Enclosing the natural occupation numbers of BSi⁺

BSi⁺ has a bond of 2.52 Å, with z pointing from B to Si. Ĥ is the Coulomb Hamiltonian of 6 electrons (12 more are frozen) in 8 orbitals: 5σ² 6σ² 7σ² of Hartree–Fock (RHF) in cc-pVTZ, and the 5 virtual combinations closest to the STO-3G space. Its rounded integrals define a finite-basis problem, not the continuum one. Energies are in mEh, with totals counted from E(RHF) = −313.128 Eh. The Fock levels are 5σ −858 (72% on Si), 6σ −708 (62% on B), 7σ −502 (52% on Si), 2π −153 (90% on Si), 3π −49 (90% on B) and 8σ 10 (61% on B). Percentages are uncertified weights of orbitals on atoms and, below, of vectors in excitations i → a of the RHF determinant (only the largest are listed).

ψ is the lowest of 328 ¹A₁ states (in C₂v), and n₁ ≥ … ≥ n₈ are the eigenvalues of its spin-summed one-electron density matrix. Given sharp floors L under its energy and β under the next level, bound them from the energies E and occupations of trial states φ: configuration interaction truncated by excitation rank. Bounds are rounded outwards. Widths are taken from the printed bounds; other table entries, intermediate steps and diagnostics use unrounded values.

As an exception, sums of occupations come from their rounded bounds. The margin (±) from Weyl's inequality is rounded up.

The second ¹A₁ level (48% 7σ² → 2π 3π), rounded down, is β = 21. A verified Cholesky factorization of Ĥ − β plus a rank-one term proves that only ψ lies below it (this step needs the whole matrix, and is not timed below). A converged Temple bound gives L ≈ −82.701. By Eckart, the angle between φ and ψ has sin²θ ≤ (E − L)/(β − L). Half of any orbital's occupation is a probability, sin²α, and no measurement separates two states by more than their angle, so α moves by at most θ. By min–max this holds for each n_k.

CISDTQ lies 0.11138 above L, so θ ≤ arcsin √(0.11138/103.701) ≈ 0.03278. Its n₄ = 0.0612 has α = 0.1759, so ψ's lies between 2 sin²(0.1759 − θ) and 2 sin²(0.1759 + θ), in [0.040, 0.086]. Its n₃ = 1.8680 has α = 1.3110, so ψ's lies between 2 sin²(1.3110 − θ) and 2 sin²(1.3110 + θ), in [1.833, 1.899]. Weyl's inequality with the trace distance gives only n₄ = 0.0612 ± 0.0656, which does not even prove it positive. The last column divides by the uncertified true n₄ = 0.0616.
φ | dimension | ms to find φ | E − L | θ ≤ | true θ (uncertified) | n₃ of φ | of ψ | n₄ of φ | of ψ | width/n₄
RHF | 1 | <0.1 | 82.7 | 1.11 | 0.36 | 2 | [0.405, 2] | 0 | [0, 1.595] | 26
CISD | 52 | 0.2 | 5.59 | 0.235 | 0.074 | 1.8891 | [1.586, 2] | 0.0511 | [0, 0.296] | 4.8
CISDT | 118 | 0.4 | 5.35 | 0.230 | 0.072 | 1.8878 | [1.592, 2] | 0.0516 | [0, 0.290] | 4.7
CISDTQ | 253 | 2 | 0.111 | 0.0328 | 0.0078 | 1.8680 | [1.833, 1.899] | 0.0612 | [0.040, 0.086] | 0.75
CISDTQ5 | 310 | 3 | 0.103 | 0.0315 | 0.0074 | 1.8679 | [1.834, 1.898] | 0.0613 | [0.041, 0.085] | 0.71

With CISDTQ5's θ ≤ 0.0315:
occupation | φ's natural orbital | in φ | α | in ψ
n₁ | 59% 5σ | 1.9553 | 1.4207 | [1.934, 1.972]
n₂ | 39% 6σ | 1.9294 | 1.3818 | [1.904, 1.951]
n₃ | 54% 6σ | 1.8679 | 1.3109 | [1.834, 1.898]
n₄, n₅ | 76% 3π | 0.0613 | 0.1759 | [0.041, 0.085]
n₆ | 100% 8σ | 0.0534 | 0.1641 | [0.034, 0.076]
n₇, n₈ | 76% 2π | 0.0358 | 0.1341 | [0.021, 0.055]

The weak occupations, from n₄ on, add up to [0.15, 0.36], while 6 less the others gives [0.17, 0.33]. Between 0.02 and 1.98, a common rule for choosing active orbitals, lie n₁ to n₈, and provably no others. Lowering L by 0.1 would widen n₄ to [0.034, 0.096], by 1 to [0.010, 0.152] and by 10 to [0, 0.425].

Varying B–Si, with new orbitals, CISDTQ5 gives:
B–Si | E − L | β − L | θ ≤ | n₃ of φ | of ψ | n₄ of φ | of ψ
2.20 Å | 0.0873 | 78 | 0.0335 | 1.8599 (7σ) | [1.823, 1.893] | 0.0721 (3π) | [0.049, 0.100]
2.52 Å | 0.103 | 104 | 0.0315 | 1.8679 (6σ) | [1.834, 1.898] | 0.0613 (3π) | [0.041, 0.085]
2.90 Å | 0.121 | 112 | 0.0329 | 1.8643 (6σ) | [1.829, 1.896] | 0.0792 (8σ) | [0.055, 0.107]
3.40 Å | 0.126 | 106 | 0.0345 | 1.8608 (6σ) | [1.823, 1.894] | 0.0938 (8σ) | [0.066, 0.126]
4.00 Å | 0.107 | 93 | 0.0339 | 1.8612 (5σ) | [1.824, 1.894] | 0.0878 (8σ) | [0.062, 0.118]